Bound states of a network with two attractive vertices and two leads

The wires are AB, BC, BH, CF, DE, DG, FH of length 1; AD, AG, CE, FG of length 2. Half-infinite leads start at G and H. A continuous ψ has the energy ∫ψ′² + Σαψ(vertex)², with α = −1 at F and G; α = 0 at A, B, C and D; α = 1 at H; α = 3 at E. Count the levels λ = −κ² below the continuum, and bound them.

Bounds on λ and κ are rounded outwards (lower ones down, upper ones up), and for the supersolution κ coth κℓ is rounded down and κ/sinh κℓ up. Percentages and factors come from the printed bounds, and are rounded up.

For given vertex values, named after the vertices, the least energy is approached with ψ linear on the wires and nearly constant on the leads:

2A² + 3B² + 5C²/2 + 5D²/2 + 9E²/2 + 3F²/2 + G² + 3H² − 2AB − AD − AG − 2BC − 2BH − CE − 2CF − 2DE − 2DG − FG − 2FH
= (9/2)(E − C/9 − 2D/9)² + 3(H − B/3 − F/3)² + 2(A − B/2 − D/4 − G/4)² + (22/9)(C − 9B/22 − D/22 − 9F/22)² + (58/33)(B − 39D/232 − 49F/116 − 33G/232)² + (1947/928)(D − 158F/1947 − 361G/649)² + (1675/3894)(F − 2727G/1675)² − (1591/1675)G².

With one negative square, there is exactly one negative level.

Cutting every wire at its midpoint lowers all levels, and forcing ψ = 0 at a vertex's neighbours raises the lowest. Either way, each attractive vertex is left at the centre of a star, whose κ solves one equation.

vertex | cut star | pinned star
F | κ[2 tanh(κ/2) + tanh(κ)] = 1, κ ≤ 0.745 | unbound: Σ1/ℓ = 5/2 ≥ 1
G | κ[1 + tanh(κ/2) + 2 tanh(κ)] = 1, κ ≤ 0.474 | unbound: Σ1/ℓ = 2 ≥ 1

So λ₁ ≥ −0.556. No pinned star binds, though the network does.

For given vertex values, the least energy plus κ²∫ψ² is a quadratic form. Its matrix Q has the diagonal α + κ×(leads) + Σκ coth κℓ and the off-diagonals −κ/sinh κℓ. At κ = 0.26, (κ coth κℓ, κ/sinh κℓ) is (1.022, 0.989) for ℓ = 1; (0.544, 0.479) for ℓ = 2. Rounded down and applied to (32, 29, 33, 29, 10, 51, 50, 24), Q gives

A: 2.110×32 − 0.989×29 − 0.479×(29 + 50) = 0.998
B: 3.066×29 − 0.989×(32 + 33 + 24) = 0.893
C: 2.588×33 − 0.989×(29 + 51) − 0.479×10 = 1.494
D: 2.588×29 − 0.479×32 − 0.989×(10 + 50) = 0.384
E: 4.566×10 − 0.479×33 − 0.989×29 = 1.172
F: 1.588×51 − 0.989×(33 + 24) − 0.479×50 = 0.665
G: 1.370×50 − 0.479×(32 + 51) − 0.989×29 = 0.062
H: 3.304×24 − 0.989×(29 + 51) = 0.176

Such a positive vector with no negative row (a supersolution) makes Q positive semidefinite, so λ₁ ≥ −0.0676. In general Q has one negative pivot for each level below −κ². Take the pivots from A to H.

At κ = 0.245 they are 2.10, 2.59, 2.20, 2.45, 4.04, 1.12, 0.352, 0.0039, and at 0.244 the negative one is H's −0.018, so −0.06003 ≤ λ₁ ≤ −0.05953.

Against that upper bound, κ² of the deepest cut star overstates the binding energy by at most a factor of 9.4, and the supersolution, with κ set just above the numerical ground state's, overstates it by at most 14%.

With R the inverse of the zero-energy form's matrix, changing one α by −1/Rᵥᵥ makes that form singular, and a level passes through zero.

vertex | α | Rᵥᵥ | the count becomes
A | 0 | −0.015713 | 0 for α ≥ about 63.6
B | 0 | 0.08297 | 2 for α < about −12.1
C | 0 | 0.08548 | 2 for α < about −11.7
D | 0 | −0.006914 | 0 for α ≥ about 145
E | 3 | 306/1591 | 2 for α < −673/306 ≈ −2.20
F | −1 | −741/1591 | 0 for α ≥ 850/741 ≈ 1.15
G | −1 | −1.052797 | 0 for α ≥ about −0.0501
H | 1 | 0.15588 | 2 for α < about −5.42